Temple and Schur bounds for Fe₃Mo as a sulfide-bridged cubane

Sites 1, 2 are Fe²⁺ (s = 2); site 3 is Mo³⁺ (s = 3/2); site 4 is Fe³⁺ (s = 5/2). H = Σ J Sᵢ·Sⱼ over 6 bonds (model values, cm⁻¹):
J = 250 on 1–4, 2–4
J = 230 on 1–3
J = 200 on 2–3, 3–4
J = 50 on 1–2
Bound E(S), the lowest energy of total spin S, and find the ground state's spin.

Bounds are rounded outwards (lower ones down, upper ones up), and the squared elements w and the terms of Schur's sum are rounded up. Errors and differences come from the printed numbers.

With S(…) summing spins, H is H₀ = 50 S₁·S₂ + 250 S(1,2)·S₄ + 200 S(1,2,4)·S₃ plus V = 30 S₁·S₃. If S(1,2) and S(1,2,4) have spins a and b, H₀ has Kambe's levels ε = −100 a(a+1) + 25 b(b+1) + 100 S(S+1) − 1768.75. Also 30 S₁·S₃ ≥ −30×(3/2)×(2 + 1) = −135.

By Weyl, a sector's nth level is at least its nth ε − 135; ρ is this bound for n = 2. Its first Kambe state has ⟨H⟩ = η ≥ E, where each bond of V adds J × projection factors × the dot product of the groups it joins. V's squared elements w to other states follow from 6j symbols, and only nonzero ones are listed. Temple gives E ≥ η − Σw/(ρ − η) if η < ρ. The Schur complement gives E ≥ L if L < ρ and Σ w/(ε − 135 − L) ≤ η − L.

S = 0, 4 multiplets: (a, b) = (4, 3/2) at ε = −3675, (3, 3/2) at −2875, (2, 3/2) at −2275, (1, 3/2) at −1875.
  η = −3675 + 30×(−15/4) = −3787.5, and ρ = −3010.
  To (3, 3/2) at −2875: w = 30²×135/112 < 1084.9
  Temple: E ≥ −3787.5 − 1084.9/777.5 ≥ −3788.90.
  Schur: L = −3788.9 works, as 1084.9/778.9 ≤ 1.3929 ≤ 1.4.

S = 1, 11 multiplets: (a, b) = (4, 3/2) at ε = −3475, (4, 5/2) at −3350, (3, 1/2) at −2750, (3, 3/2) at −2675, …
  η = −3475 + 30×(−11/4) = −3557.5, and ρ = −3485.
  To (4, 5/2) at −3350: w = 30²×3/4 = 675
  To (3, 1/2) at −2750: w = 30²×15/14 < 964.3
  To (3, 3/2) at −2675: w = 30²×363/560 < 583.4
  To (3, 5/2) at −2550: w = 30²×3/140 < 19.29
  Temple: E ≥ −3557.5 − 2241.99/72.5 ≥ −3588.43.
  Schur: L = −3567.86 works, as 675/82.86 + 964.3/682.86 + 583.4/757.86 + 19.29/882.86 ≤ 8.147 + 1.413 + 0.77 + 0.022 = 10.352 ≤ 10.36.

Diagonalization certifies −3788.76279 ≤ E(0) ≤ −3788.76278. Errors from that upper end, relative to η − E ≈ −3787.5 + 3788.76278 = 1.26278, with Schur and Ritz keeping the lowest Kambe states exactly:
  Weyl: ≥ −3810 (1682%)
  Temple: ≥ −3788.90 (11%)
  1 state: ≥ −3788.9 (11%), ≤ −3787.5 (100%)
  2 states: ≥ −3788.76308 (0.024%), ≤ −3788.7595 (0.26%)
  3 states: ≥ −3788.76279 (<0.01%), ≤ −3788.76277 (<0.01%)
Second-order perturbation theory, −3787.5 − 1084.9/800 ≈ −3788.856, is too low by 7.4% of η − E.

For other spins Weyl gives E(2) ≥ −3210 from (4, 3/2), E(3) ≥ −2610 from (4, 3/2), E(4) ≥ −1685 from (4, 5/2), and no less for the rest. So S = 0 is lowest, by between −3567.86 + 3788.76278 = 220.90278 and −3557.5 + 3788.76279 = 231.26279 cm⁻¹.